Testing second-order perturbation theory for a quartic single well

(a) A particle on the line has H = −d²/dx² + V with V = x⁴/2 + x³/10 + x² (ħ²/2m = 1). E₀ is its lowest energy. Let C be the energy through second order in P = x⁴/2 + x³/10. First order is too high and the second-order term is negative, which suggests E₀ ≥ C. Prove or refute this.
(b) As in (a), with V = x⁴/2 + x³/5 + x² and P = x⁴/2 + x³/5.
(c) As in (a), with V = x⁴/2 + 2x³/3 + x² and P = x⁴/2 + 2x³/3.

Bounds are rounded outwards (lower ones down, upper ones up), and in the proof C is rounded towards E₀. Gaps and percentages come from the rounded numbers as printed.

(a) Without P the state is φ = e^(−x²/2), at energy 1. Averaging over the normalized φ², x is Gaussian with mean 0 and variance 1/2, so ⟨x⟩ = 0, ⟨x²⟩ = 1/2, ⟨x³⟩ = 0, ⟨x⁴⟩ = 3/4, ⟨x⁵⟩ = 0, ⟨x⁶⟩ = 15/8, ⟨x⁷⟩ = 0 and ⟨x⁸⟩ = 105/16. Then the first order is ⟨x⁴/2 + x³/10⟩ = 3/8. The correction gφ solves −g″ + 2xg′ = −x⁴/2 − x³/10 + 3/8, and matching powers gives g = −x⁴/16 − x³/60 − 3x²/16 − x/20. The second order is
  ⟨g(P − 3/8)⟩ = ⟨−x⁸/32 − 7x⁷/480 − 229x⁶/2400 − 7x⁵/160 + 59x⁴/3200 + x³/160 + 9x²/128 + 3x/160⟩ = −105/512 − 229/1280 + 177/12800 + 9/256 = −67/200
so C = 1 + 3/8 − 67/200 = 26/25 = 1.04.

For real W(x), integrating ‖ψ′ + Wψ‖² by parts gives H = A†A + U, with A = d/dx + W and U = V + W′ − W². As A†A ≥ 0, E₀ ≥ inf U, and a number lies under U if the difference can be written with no negative term. With W = ax, U = x⁴/2 + x³/10 + (1 − a²)x² + a, and inf U is largest near a = 1.15. For W = 6x/5,
  W′ = 6/5 and W² = 36x²/25
  U = x⁴/2 + x³/10 − 11x²/25 + 6/5
  U − 17/16 = x⁴/2 + x³/10 − 11x²/25 + 11/80 = (1/2)(x² + x/10 − 1/2)² + (1/20)(x + 1/2)² + x²/200 ≥ 0
so E₀ ≥ 17/16 > 1.062. That exceeds C, so the claim is true here.

Upper bound. The mean energy of any trial state is at least E₀. Take ψ = φ = e^(−7x²/10), so that ψ′/φ = −7x/5. Averaging over the normalized φ², x is Gaussian with mean 0 and variance 5/14, so ⟨x²⟩ = 5/14, ⟨x³⟩ = 0 and ⟨x⁴⟩ = 75/196. Then
  kinetic = ⟨49x²/25⟩ = 7/10
  potential = ⟨x⁴/2 + x³/10 + x²⟩ = 75/392 + 5/14 = 215/392
and E₀ ≤ 7/10 + 215/392 = 2447/1960 < 1.249.

So 1.062 ≤ E₀ ≤ 1.249, a gap of 15% of the zero-point energy. Numerically (uncertified) E₀ ≈ 1.2404. On the same scale the lower bound misses it by 14%, and the upper by 0.69%. C = 1.04 lies below the numerical E₀ by 16% of that scale.

(b) Without P the state is φ = e^(−x²/2), at energy 1. Averaging over the normalized φ², x is Gaussian with mean 0 and variance 1/2, so ⟨x⟩ = 0, ⟨x²⟩ = 1/2, ⟨x³⟩ = 0, ⟨x⁴⟩ = 3/4, ⟨x⁵⟩ = 0, ⟨x⁶⟩ = 15/8, ⟨x⁷⟩ = 0 and ⟨x⁸⟩ = 105/16. Then the first order is ⟨x⁴/2 + x³/5⟩ = 3/8. The correction gφ solves −g″ + 2xg′ = −x⁴/2 − x³/5 + 3/8, and matching powers gives g = −x⁴/16 − x³/30 − 3x²/16 − x/10. The second order is
  ⟨g(P − 3/8)⟩ = ⟨−x⁸/32 − 7x⁷/240 − 241x⁶/2400 − 7x⁵/80 + 11x⁴/3200 + x³/80 + 9x²/128 + 3x/80⟩ = −105/512 − 241/1280 + 33/12800 + 9/256 = −569/1600
so C = 1 + 3/8 − 569/1600 = 1631/1600 < 1.020.

With W = ax, U = x⁴/2 + x³/5 + (1 − a²)x² + a, and inf U is largest near a = 1.12. For W = 7x/6,
  W′ = 7/6 and W² = 49x²/36
  U = x⁴/2 + x³/5 − 13x²/36 + 7/6
  U − 31/30 = x⁴/2 + x³/5 − 13x²/36 + 2/15 = (1/2)(x² + x/5 − 9/20)² + (31/450)(x + 81/124)² + 1/372 ≥ 0
so E₀ ≥ 31/30 > 1.033. That exceeds C, so the claim is true here.

Upper bound. Take ψ = φ = e^(−3(x + 1/15)²/4), so that ψ′/φ = −3x/2 − 1/10. Averaging over the normalized φ², x is Gaussian with mean −1/15 and variance 1/3, so ⟨x⟩ = −1/15, ⟨x²⟩ = 76/225, ⟨x³⟩ = −226/3375 and ⟨x⁴⟩ = 17326/50625. Then
  kinetic = ⟨9x²/4 + 3x/10 + 1/100⟩ = 19/25 − 1/50 + 1/100 = 3/4
  potential = ⟨x⁴/2 + x³/5 + x²⟩ = 8663/50625 − 226/16875 + 76/225 = 5017/10125
and E₀ ≤ 3/4 + 5017/10125 = 50443/40500 < 1.246.

So 1.033 ≤ E₀ ≤ 1.246, a gap of 17% of the zero-point energy. Numerically (uncertified) E₀ ≈ 1.2361. On the same scale the lower bound misses it by 16%, and the upper by 0.80%. C ≈ 1.0194 lies below the numerical E₀ by 18% of that scale.

(c) Without P the state is φ = e^(−x²/2), at energy 1. Averaging over the normalized φ², x is Gaussian with mean 0 and variance 1/2, so ⟨x⟩ = 0, ⟨x²⟩ = 1/2, ⟨x³⟩ = 0, ⟨x⁴⟩ = 3/4, ⟨x⁵⟩ = 0, ⟨x⁶⟩ = 15/8, ⟨x⁷⟩ = 0 and ⟨x⁸⟩ = 105/16. Then the first order is ⟨x⁴/2 + 2x³/3⟩ = 3/8. The correction gφ solves −g″ + 2xg′ = −x⁴/2 − 2x³/3 + 3/8, and matching powers gives g = −x⁴/16 − x³/9 − 3x²/16 − x/3. The second order is
  ⟨g(P − 3/8)⟩ = ⟨−x⁸/32 − 7x⁷/72 − 145x⁶/864 − 7x⁵/24 − 229x⁴/1152 + x³/24 + 9x²/128 + x/8⟩ = −105/512 − 725/2304 − 229/1536 + 9/256 = −365/576
so C = 1 + 3/8 − 365/576 = 427/576 < 0.742.

With W = ax, U = x⁴/2 + 2x³/3 + (1 − a²)x² + a, and inf U is largest near a = 0.900. For W = x,
  W′ = 1 and W² = x²
  U = x⁴/2 + 2x³/3 + 1
  U − 5/6 = x⁴/2 + 2x³/3 + 1/6 = (x + 1)²[(1/6)(x − 1)² + x²/3] ≥ 0
so E₀ ≥ 5/6 > 0.833. That exceeds C, so the claim is true here.

Upper bound. Take ψ = φ = e^(−2(x + 1/6)²/3), so that ψ′/φ = −4x/3 − 2/9. Averaging over the normalized φ², x is Gaussian with mean −1/6 and variance 3/8, so ⟨x⟩ = −1/6, ⟨x²⟩ = 29/72, ⟨x³⟩ = −83/432 and ⟨x⁴⟩ = 2515/5184. Then
  kinetic = ⟨16x²/9 + 16x/27 + 4/81⟩ = 58/81 − 8/81 + 4/81 = 2/3
  potential = ⟨x⁴/2 + 2x³/3 + x²⟩ = 2515/10368 − 83/648 + 29/72 = 5363/10368
and E₀ ≤ 2/3 + 5363/10368 = 12275/10368 < 1.184.

So 0.833 ≤ E₀ ≤ 1.184, a gap of 30% of the zero-point energy. Numerically (uncertified) E₀ ≈ 1.1726. On the same scale the lower bound misses it by 29%, and the upper by 0.97%. C ≈ 0.7413 lies below the numerical E₀ by 37% of that scale.